Is there a gap in a four-state chain with the moves 02 ↔ 11 ↔ 20, 03 ↔ 12, 13 ↔ 31 and 21 ↔ 30?

Each site of an infinite chain has the states |0⟩, |1⟩, |2⟩, |3⟩, and H = Σhᵢ, where hᵢ acts on 2 consecutive sites as P₁ + P₂ + P₃ + P₄ + P₅, with orthogonal projectors on
P₁: |02⟩ − 2|11⟩ + 2|20⟩
P₂: |03⟩ − |12⟩
P₃: 2|13⟩ + |31⟩
P₄: |21⟩ + 2|30⟩
P₅: |23⟩
Bound Δ, the infimum of the positive spectrum over all finite defects and domain walls between zero-energy states.

All bounds are rounded outwards (lower ones down, upper ones up).

The moves conserve the count N(1) + 2N(2) + 3N(3). Up to period 3, the repeating patterns on which no term acts are 0, 2, 3, 01 and 001.

On 3 sites, h₁+h₂ splits the strings on which it acts into connected classes. Those with the lowest nonzero levels are:
013 031 121 130 310: [[8,4,0,0,0], [4,7,−5,0,0], [0,−5,7,4,0], [0,0,4,16,4], [0,0,0,4,2]]/10, characteristic polynomial x(125x⁴ − 500x³ + 645x² − 290x + 28), eigenvalues 0, 0.131, 0.709, 1.29, 1.87
021 030 102 111 120 201: [[28,36,0,−20,0,20], [36,117,0,0,−45,0], [0,0,10,−20,20,0], [−20,0,−20,80,−40,−40], [0,−45,20,−40,85,0], [20,0,0,−40,0,40]]/90, characteristic polynomial x²(405x⁴ − 1620x³ + 2089x² − 938x + 114), eigenvalues 0 (×2), 0.192, 0.565, 1.43, 1.81
023 113 131 203 212 302 311 320: [[100,−20,0,20,0,0,0,0], [−20,112,36,−40,0,0,0,0], [0,36,90,0,0,0,36,0], [20,−40,0,85,−45,0,0,0], [0,0,0,−45,63,36,0,0], [0,0,0,0,36,82,−20,20], [0,0,36,0,0,−20,58,−40], [0,0,0,0,0,20,−40,40]]/90, eigenvalues 0, 0.0997, 0.454, 0.866, 1, …
132 213 231 303 312: [[8,0,0,0,4], [0,10,4,4,0], [0,4,12,0,0], [0,4,0,13,−5], [4,0,0,−5,7]]/10, characteristic polynomial (x − 1)(250x⁴ − 1000x³ + 1285x² − 570x + 64), eigenvalues 0.168, 0.591, 1, 1.41, …
221 230: [[1,2], [2,9]]/5, characteristic polynomial 5x² − 10x + 1, eigenvalues (5 − 2√5)/5, (5 + 2√5)/5

Lower bounds. Let εₘ be the least nonzero level of m consecutive terms with open ends. Terms more than 1 apart commute, so their products are ≥ 0, and ‖h‖ ≤ 1. Squaring the block and adding its translates, as Knabe did, then gives Δ ≥ (mεₘ − 1)/(m − 1), which no length below makes positive. A semidefinite program also looks for a γ for which H² − γH splits into positive m-term pieces and positive distant products, so Δ ≥ γ.
m | largest matrix | εₘ ≥ | in the class of | unknowns in the program | γ | seconds
2 | 8 | 0.0996 | 023 | 5 | fails (≈ −0.69) | 0.02
3 | 24 | 0.000214 | 0233 | 93 | fails (≈ −0.20) | 0.08
4 | 79 | 0.000232 | 02333 | – | not run | 0.06
5 | 254 | 0.000233 | 023333 | – | not run | 0.4

Upper bounds. H maps a finite defect in such patterns only to other shapes and positions of it, and any positive level among these is at least Δ (z is the Bloch phase per step, tried at ±1). A search of hundreds of defects for low levels gave these examples:
- …333 1 333… only hops, in steps of 1. On it 5H = 5 + 2z + 2z⁻¹. At z = −1 this is 1/5.
- …222 1 000… and …222 3 000… form a closed class, which stays in place. On it 5H = [[1,2], [2,9]]. Here the lowest level is (5 − 2√5)/5 ≤ 0.1056.
- …000 13 000…, …000 31 000… and …000 121 000… form a closed class, which travels in steps of 1. On it 10H = [[16,4,4], [4,7,−5z], [4,−5z⁻¹,7]]. Its rank is 2 at z = 1, with null vector (1, −2, −2), but 3 at z = −1. So a band rises continuously from zero, as about 0.037 times the squared change in wave number.

Hence Δ = 0, and no block of any length could give a positive bound.